A moment bootstrap for the spinless t–V model on the strained honeycomb lattice at n = 3/8

Spinless fermions move on an infinite two-dimensional lattice with sites A and B in each cell. Each cell's bonds, with the far end's cell offset in brackets, are of two types:
  α (zigzag chains): B–A(1,0), B–A(0,1), with t = 1
  β (between chains): A–B, with t = 1.4
Each site has three bonds.

  H = Σ_bonds [−t T_ij + V n_i n_j],

with T_ij = c†_i c_j + h.c. and n_i = c†_i c_i. Here V = −1. There are n = 3/8 fermions per site, or 3/4 per cell, and e is the ground-state energy per site. Which families of operators raise the lower bound on e most?

Bounds on e are rounded outwards (lower ones down, upper ones up), and a tiny safety margin can shift even round values. Gaps and percentages come from the rounded bounds.

For any operators O_a, the matrix ⟨O_a† O_b⟩ is positive semidefinite. The expectation values (moments) of a ground state averaged over the symmetries of H obey this. So the least energy of all symmetric moments that do, and that have the given density, is a lower bound, which a sum of squares certifies. Sites are named by position, so B10 is site B of cell (1,0). The equation of motion
  [c(A11), H] = −[c(B01) + c(B10)] − 1.4 c(B11) − [n(B01) + n(B10) + n(B11)] c(A11)
suggests which O to try.

Positive density matrices on single bonds, kept throughout, give e ≥ −1.2751. At that optimum the amplitudes g = ⟨c†_i c_j⟩ around a site have Σg² = 3 × 0.375² ≈ 0.422, above Pauli's limit ⟨n⟩(1 − ⟨n⟩) = 0.375 × 0.625 ≈ 0.234. Operators are taken from windows: those of radius 0 to 3, counted in bonds, around the sites A00 B00 A01 B01 hold 4, 10, 20 and 32 sites. Taking as O every c_i and c†_i in the largest window gives −1.0376. With windows of radius 0, 1, 2 and 3 this bound is −1.1631, −1.0647, −1.0426 and −1.0376.

Upper bounds come from trial states. Uncorrelated sites, filled at random, have energy −27/128. A Hartree–Fock state with about equal densities on all sites gives e ≤ −0.9359. Separate strips holding 11/12 of the bonds, in matrix-product states of bond dimension 120, give e ≤ −0.9209. A gap is the distance from a lower bound to −0.9359, relative to the energy −27/128 + 0.9359 ≈ 0.7250 gained over the uncorrelated sites.

Each round now tries every remaining family and keeps the best. One-site operators fill the window of radius 3, and the others that of radius 2, which has 23 bonds. Here a pair i, j is a bond; a triple i, j, k is any three connected sites; l is two bonds from i; ñ_i = n_i − ½. Adjoints are included. The 6-site ρ is the density matrix of the sites B00 A01 B01 A10 B10 A11. A ground state also has ⟨[H, O]⟩ = 0, which is tried for number-conserving O of low degree whose equation needs no new moments. Trials above a size limit were skipped. Each entry is the rise of the rounded lower bound, in percent of the distance 0.1017 from −1.0376 to the upper bound, and 0 stands for anything under 0.05.
family | new moments at first | round 1 | round 2 | round 3 | round 4 | round 5
{n_i, c†_i c_j} | 187 | 13.6 | 2.6 | 0.1 | 0.1 | kept
c_i c_j | 41 | 0 | 0 | 0 | 0 | 0
ñ_i c_j | 257 | 50.8 | kept | kept | kept | kept
ñ_i ñ_j | 41 | 0 | 0 | 0 | 0 | not tried
c†_i c_j c_k | 1109 | 12.5 | not tried | not tried | not tried | not tried
c†_i c_l | 227 | 0 | 0 | 0 | not tried | not tried
ñ_i c_l | 621 | 0 | 12.5 | kept | kept | kept
6-site ρ | 145 | 20.1 | 4.0 | 0.7 | kept | kept
⟨[H, O]⟩ = 0 | 0 | no equations | 0.1 | 0 | 0 | 0.1
Once ñ_i c_j is in, the gain from ñ_i c_l grows from 0% to 12.5%. Most of what 6-site ρ offered in round 1 is also supplied by ñ_i c_j. Most of what {n_i, c†_i c_j} offered in round 1 is also supplied by ñ_i c_j.

In the ladder each row adds to those above it. The last columns are some uncertified means at one optimum. Sums and limits use their unrounded values.
added | moments | largest matrix | seconds for this solve alone | lower bound | gap | T_ij on α | n_i n_j on α | T_ij on β | n_i n_j on β | Σg² | Pauli's limit
bonds only | 5 | 2 | <0.1 | −1.2751 | 47% | 0.750 | 0.000 | 0.750 | 0.000 | 0.422 | 0.234
c_i | 51 | 32 | <0.1 | −1.0376 | 14% | 0.360 | 0.195 | 0.655 | 0.047 | 0.172 | 0.234
ñ_i c_j | 308 | 78 | 0.3 | −0.9859 | 6.9% | 0.400 | 0.145 | 0.569 | 0.086 | 0.161 | 0.234
ñ_i c_l | 1304 | 154 | 3 | −0.9732 | 5.1% | 0.403 | 0.132 | 0.568 | 0.080 | 0.162 | 0.234
6-site ρ | 1396 | 154 | 3 | −0.9725 | 5.0% | 0.403 | 0.131 | 0.568 | 0.079 | 0.162 | 0.234
{n_i, c†_i c_j} | 1553 | 154 | 6 | −0.9724 | 5.0% | 0.404 | 0.131 | 0.569 | 0.079 | 0.162 | 0.234
⟨[H, O]⟩ = 0 | 1553 | 154 | 4 | −0.9723 | 5.0% | 0.403 | 0.131 | 0.571 | 0.078 | 0.163 | 0.234

From the bound −0.9723 after round 5, leaving out c_i costs 0.0449; ñ_i c_j costs 0.0390; ñ_i c_l costs 0.0093; 6-site ρ costs 0.0006; {n_i, c†_i c_j} costs 0.0002; ⟨[H, O]⟩ = 0 costs 0.0001.

The gap 0.0364 of the best bound splits among the terms of H by the difference of their uncertified means:
term | coefficient per site | mean in the bound | in the best trial state | part of the gap
T_ij on α bonds | −1 | 0.4028 | 0.3852 | 0.018
n_i n_j on α bonds | −1 | 0.1305 | 0.1035 | 0.027
T_ij on β bonds | −0.7 | 0.5712 | 0.6036 | −0.023
n_i n_j on β bonds | −0.5 | 0.0782 | 0.0495 | 0.014

Result: −0.9723 ≤ e ≤ −0.9359, a gap of 5.0%.